Anderson's cluster bound for the Ising model in a tilted field on the infinite face-centred cubic lattice

Each site is bonded to its twelve nearest neighbours. With Pauli matrices, H = Σ J ZᵢZⱼ − Σ h Xᵢ − Σ b Zᵢ. Enclose the ground-state energy per site, e₀, for
  (a) J = −1; h = 3; b = 2
  (b) J = −1; h = 3; b = 1
  (c) J = −1; h = 12; b = 1

Bounds are rounded outwards (lower ones down, upper ones up). Percentages come from the rounded numbers as printed.

(a) The lattice contains an octahedron, with bonds 1–2, 1–3, 1–4, 1–5, 2–3, 2–5, 2–6, 3–4, 3–6, 4–5, 4–6, 5–6. Let K be the same model on this cluster, with J = −3; h = 3; b = 2. Its couplings total ΣJ = −36, Σh = 18, Σb = 12, which is what H has for 6 sites, counting half of each bond at a site. The lattice's symmetries reach every site and every bond, so all copies of K add up to a multiple of H. Hence e₀ is at least K's lowest level divided by that number of sites.

No off-diagonal element is positive, so by Perron–Frobenius some ground state is nonnegative and has every symmetry. Up to the site permutations (1 2 3 6 4 5), (1 6) and (1 2 6 4), the amplitudes (with their weights) are ψ₁ on ↑↑↑↑↑↑ (1), ψ₂ on ↓↑↑↑↑↑ (6), ψ₃ on ↓↓↑↑↑↑ (12), ψ₄ on ↓↑↑↑↑↓ (3), ψ₅ on ↓↓↓↑↑↑ (8), ψ₆ on ↓↓↑↓↑↑ (12), ψ₇ on ↓↓↓↓↑↑ (12), ψ₈ on ↓↓↑↓↑↓ (3), ψ₉ on ↓↓↓↓↓↑ (6), ψ₁₀ on ↓↓↓↓↓↓ (1). The weight w counts the configurations that share an amplitude. K is symmetric for the squared norm Σ wψ², and ⟨K⟩ = Σ wψ(Kψ)/Σ wψ². On the amplitudes, K acts as
  (Kψ)₁ = −48ψ₁ − 18ψ₂
  (Kψ)₂ = −3ψ₁ − 20ψ₂ − 12ψ₃ − 3ψ₄
  (Kψ)₃ = −6ψ₂ − 4ψ₃ − 6ψ₅ − 6ψ₆
  (Kψ)₄ = −6ψ₂ + 8ψ₄ − 12ψ₆
  (Kψ)₅ = −9ψ₃ − 9ψ₇
  (Kψ)₆ = −6ψ₃ − 3ψ₄ + 12ψ₆ − 6ψ₇ − 3ψ₈
  (Kψ)₇ = −6ψ₅ − 6ψ₆ + 4ψ₇ − 6ψ₉
  (Kψ)₈ = −12ψ₆ + 16ψ₈ − 6ψ₉
  (Kψ)₉ = −12ψ₇ − 3ψ₈ − 4ψ₉ − 3ψ₁₀
  (Kψ)₁₀ = −18ψ₉ − 24ψ₁₀
For any positive ψ, the lowest level is a weighted average of the entry-by-entry ratios Kψ/ψ, as the overlap of ψ with that nonnegative ground state shows. So the least ratio is a lower bound (Barta). ψ = (45, 5, 1, 1, 1, 1, 1, 1, 1, 1) gives Kψ = (−2250, −250, −46, −34, −18, −6, −14, −2, −22, −42), so e₀ ≥ (−50)/6 = −25/3 ≥ −8.3334.

For an upper bound, give every site the unnormalized amplitudes (9, 1) on ↑, ↓, with ⟨Z⟩ = 40/41 and ⟨X⟩ = 9/41. With 6 bonds per site, e₀ ≤ −6·(40/41)·(40/41) − 3·(9/41) − 2·(40/41) ≤ −8.3206.

Hence −8.3334 ≤ e₀ ≤ −8.3206, a gap of 0.15% of the trial energy's depth below the spectrum's mean (at 0).

(b) The lattice contains an octahedron, with bonds 1–2, 1–3, 1–4, 1–5, 2–3, 2–5, 2–6, 3–4, 3–6, 4–5, 4–6, 5–6. Let K be the same model on this cluster, with J = −3; h = 3; b = 1. Its couplings total ΣJ = −36, Σh = 18, Σb = 6, which is what H has for 6 sites.

Now
  (Kψ)₁ = −42ψ₁ − 18ψ₂
  (Kψ)₂ = −3ψ₁ − 16ψ₂ − 12ψ₃ − 3ψ₄
  (Kψ)₃ = −6ψ₂ − 2ψ₃ − 6ψ₅ − 6ψ₆
  (Kψ)₄ = −6ψ₂ + 10ψ₄ − 12ψ₆
  (Kψ)₅ = −9ψ₃ − 9ψ₇
  (Kψ)₆ = −6ψ₃ − 3ψ₄ + 12ψ₆ − 6ψ₇ − 3ψ₈
  (Kψ)₇ = −6ψ₅ − 6ψ₆ + 2ψ₇ − 6ψ₉
  (Kψ)₈ = −12ψ₆ + 14ψ₈ − 6ψ₉
  (Kψ)₉ = −12ψ₇ − 3ψ₈ − 8ψ₉ − 3ψ₁₀
  (Kψ)₁₀ = −18ψ₉ − 30ψ₁₀
ψ = (93, 11, 2, 2, 1, 1, 1, 1, 1, 2) gives Kψ = (−4104, −485, −82, −58, −27, −15, −16, −4, −29, −78), so e₀ ≥ (−1368/31)/6 = −228/31 ≥ −7.3549.

For an upper bound, give every site the unnormalized amplitudes (9, 1) on ↑, ↓, with ⟨Z⟩ = 40/41 and ⟨X⟩ = 9/41. With 6 bonds per site, e₀ ≤ −6·(40/41)·(40/41) − 3·(9/41) − 40/41 ≤ −7.3450.

Hence −7.3549 ≤ e₀ ≤ −7.3450, a gap of 0.13% of the trial energy's depth below the spectrum's mean (at 0).

(c) The lattice contains a tetrahedron, with bonds 1–2, 1–3, 1–4, 2–3, 2–4, 3–4. Let K be the same model on this cluster, with J = −4; h = 12; b = 1. Its couplings total ΣJ = −24, Σh = 48, Σb = 4, which is what H has for 4 sites.

Up to the site permutations (1 2 3 4) and (1 2), the amplitudes (with their weights) are ψ₁ on ↑↑↑↑ (1), ψ₂ on ↓↑↑↑ (4), ψ₃ on ↓↓↑↑ (6), ψ₄ on ↓↓↓↑ (4), ψ₅ on ↓↓↓↓ (1). Now
  (Kψ)₁ = −28ψ₁ − 48ψ₂
  (Kψ)₂ = −12ψ₁ − 2ψ₂ − 36ψ₃
  (Kψ)₃ = −24ψ₂ + 8ψ₃ − 24ψ₄
  (Kψ)₄ = −36ψ₃ + 2ψ₄ − 12ψ₅
  (Kψ)₅ = −48ψ₄ − 20ψ₅
ψ = (80, 39, 27, 28, 43) gives Kψ = (−4112, −2010, −1392, −1432, −2204), so e₀ ≥ (−464/9)/4 = −116/9 ≥ −12.8889.

For an upper bound, give every site the unnormalized amplitudes (7, 4) on ↑, ↓, with ⟨Z⟩ = 33/65 and ⟨X⟩ = 56/65. With 6 bonds per site, e₀ ≤ −6·(33/65)·(33/65) − 12·(56/65) − 33/65 ≤ −12.3926.

Hence −12.8889 ≤ e₀ ≤ −12.3926, a gap of 4.0% of the trial energy's depth below the spectrum's mean (at 0).